Bounds from closed walks for the Hubbard model on the simple cubic lattice at n = 1

Spin-½ electrons move on an infinite three-dimensional lattice. The bond vectors, in the lattice basis, are (1,0,0), (0,1,0), (0,0,1). Each site has six bonds.

  H = −Σ_bonds t T_ij + Σ_sites U d_i,

with T_ij = Σ_σ (c†_iσ c_jσ + h.c.), n_i = n_i↑ + n_i↓ and d_i = n_i↑ n_i↓. Here t = 1 and U = 8. There is n = 1 electron per site, and e is the ground-state energy per site. What do closed walks prove about e and ⟨d⟩?

Bounds are rounded outwards (lower ones down, upper ones up). Gaps come from the printed bounds.

The Langer–Mattis bound. The lattice is bipartite, so averaging over particle–hole conjugation makes every ⟨n_iσ⟩ = ½. Then b_iσ = (2n_i,−σ − 1)c_iσ has {b, b†} = 1 and ⟨{c, b†}⟩ = 0, so c and b obey Pauli's principle as two orbitals would. Since d = (c†b + b†c)/4 + n_σ/2, H is quadratic in them apart from U/4 per site, and a level ε of the hopping matrix gives the block [[ε, 1], [1, 0]] for each spin. Filling the negative levels gives
  e ≥ 2 − avg √(ε² + 4),
where avg is the mean over that matrix's spectrum. The Fermi sea in a staggered magnetic field ±Δ has ⟨d_i⟩ = ¼ − m_i², m_i being its staggered shift of ⟨n_i↑⟩. With |U|m² ≥ 2Δm − Δ²/|U|,
  e ≤ 2 + Δ²/8 − avg √(ε² + Δ²).

The band is ε = −2 cos k₁ − 2 cos k₂ − 2 cos k₃. Let w count the walks of j steps to each site. Then Σw², averaged over the start, is M_2j = avg ε^2j.
  From the origin, by j:
    1: 1 on (−1,0,0), (0,−1,0), (0,0,−1), (0,0,1), (0,1,0), (1,0,0). Σw² = 6.
    2: 6 on (0,0,0); 2 on (−1,−1,0), (−1,0,−1), (−1,0,1), (−1,1,0), (0,−1,−1), (0,−1,1), (0,1,−1), (0,1,1), (1,−1,0), (1,0,−1), (1,0,1), (1,1,0); 1 on (−2,0,0), (0,−2,0), (0,0,−2), (0,0,2), (0,2,0), (2,0,0). Σw² = 90.
    3: 15 on 6 sites; 6 on 8 sites; 3 on 24 sites; 1 on 6 sites. Σw² = 1860.
    4: 90 on (0,0,0); 48 on 12 sites; 28 on 6 sites; 12 on 24 sites; 6 on 12 sites; 4 on 24 sites; 1 on 6 sites. Σw² = 44730.
    5: 310 on 6 sites; 180 on 8 sites; 110 on 24 sites; 45 on 6 sites; 30 on 24 sites; 20 on 24 sites; 10 on 24 sites; 5 on 24 sites; 1 on 6 sites. Σw² = 1172556.
    6: 1860 on (0,0,0); 1200 on 12 sites; 795 on 6 sites; 480 on 24 sites; 300 on 12 sites; 210 on 24 sites; 90 on 8 sites; 66 on 6 sites; 60 on 48 sites; 30 on 24 sites; 20 on 12 sites; 15 on 24 sites; 6 on 24 sites; 1 on 6 sites. Σw² = 32496156.
So M_2 = 6, M_4 = 90, M_6 = 1860, M_8 = 44730, M_10 = 1172556 and M_12 = 32496156.

In x = ε², the square root has negative even derivatives and positive odd ones. So Gauss's quadrature overestimates its mean, and Radau's, with an extra node at x = 0, underestimates it.
  One Gauss node, at M_2: e ≥ 2 − √(6 + 4) ≥ −1.1623.
  One Radau node, at M_4/M_2 = 15 with weight M_2²/M_4 = 0.4, and Δ = 3.5: 2 + 1.53125 − (0.6) × 3.5 − (0.4)√(15 + 12.25) gives e ≤ −0.6568.
More nodes are zeros of the orthogonal polynomials P_(j+1) = εP_j − a_j P_(j−1), with a_j = 6, 9, 85/9, 77/9, 60849/6545, ≈8.9000. Numbers marked ≈ are rounded from exact fractions, which the later steps use. An equation with ≈ has rounded coefficients, and the nodes solve the exact one. Each sum is of weight × square root, and its bound is certified from unrounded values.
  Gauss, to M_6: 9x² − 220x + 510 = 0 at 2.59330 and 21.85114; 0.82310 × 2.56774 + 0.17690 × 5.08440 ≈ 3.01294, so e ≥ −1.0130.
  Radau, to M_8, Δ = 3.4: x² − 33x + 185 = 0 at 7.15923 and 25.84077; 0.41622 × 3.40000 + 0.48633 × 4.32657 + 0.09745 × 6.11562 ≈ 4.11526, so e ≤ −0.6702.
  Gauss, to M_10: x³ − 42.297x² + 412.26x − 526.83 ≈ 0 at 1.50080, 12.33279 and 28.46343; 0.67197 × 2.34538 + 0.26938 × 4.04138 + 0.05865 × 5.69767 ≈ 2.99886, so e ≥ −0.9989.
  Radau, to M_12, Δ = 3.4: x³ − 51.197x² + 705.96x − 2173.3 ≈ 0 at 4.315056, 16.672116 and 30.209840; 0.315323 × 3.400000 + 0.479882 × 3.984351 + 0.166760 × 5.313390 + 0.038035 × 6.462959 ≈ 4.115996, so e ≤ −0.6709.
Walks of 16 steps give −0.9967 ≤ e ≤ −0.6710, and of 24 or 32 steps give −0.9963 ≤ e ≤ −0.6710, in <0.1 s. By Radau's rule the lower formula is at most −0.9962.

Anderson's bound instead spreads one cell of H − μN over equivalent terms of an operator h on the sites 001 010 011 012 021 111, numbered from 1, and takes its lowest level over all particle numbers. Sites are named by position, so 100 is the site at (1,0,0). The best weights, at μ = 4, round to
  h = −3(T_13 + T_23 + T_34 + T_35 + T_36)/5 + 8 d_3 − 4 n_3.
With 0, 1, 2, … electrons the lowest levels are about 0.00, −4.41, −5.347, −5.347, −5.347, −5.347, −5.347, −5.347, −5.347, −5.347, −5.347, −4.41, 0.00. The proved minimum gives e ≥ −5.3467 + 4 = −1.3467.
Below, U varies, and the best bounds' gap is relative to |upper bound|.
U | Langer–Mattis | cluster | upper bound | gap
2 | −1.6168 | −2.2295 | −1.5009 | 7.7%
4 | −1.3465 | −1.8636 | −1.1002 | 22%
8 | −0.9963 | −1.3467 | −0.6710 | 48%
16 | −0.6360 | −0.7799 | −0.3628 | 75%
32 | −0.3560 | −0.3525 | −0.1858 | 90%
The cluster is better at U = 32. At large U the two formulas tend to −12/|U| and −6/|U|.

Thus, at U = 8, −0.9963 ≤ e ≤ −0.6710. The lower bound comes from walks of 32 steps, by a separate certificate that is not shown. Since e is concave in U with slope ⟨d⟩, the chord to U = 32 gives ⟨d⟩ ≥ (−0.3525 + 0.6710)/24 ≥ 0.013, and that to U = 2 gives ⟨d⟩ ≤ (−0.6710 + 1.6168)/6 ≤ 0.158. Uncertified, the lower formula's slope is 0.067.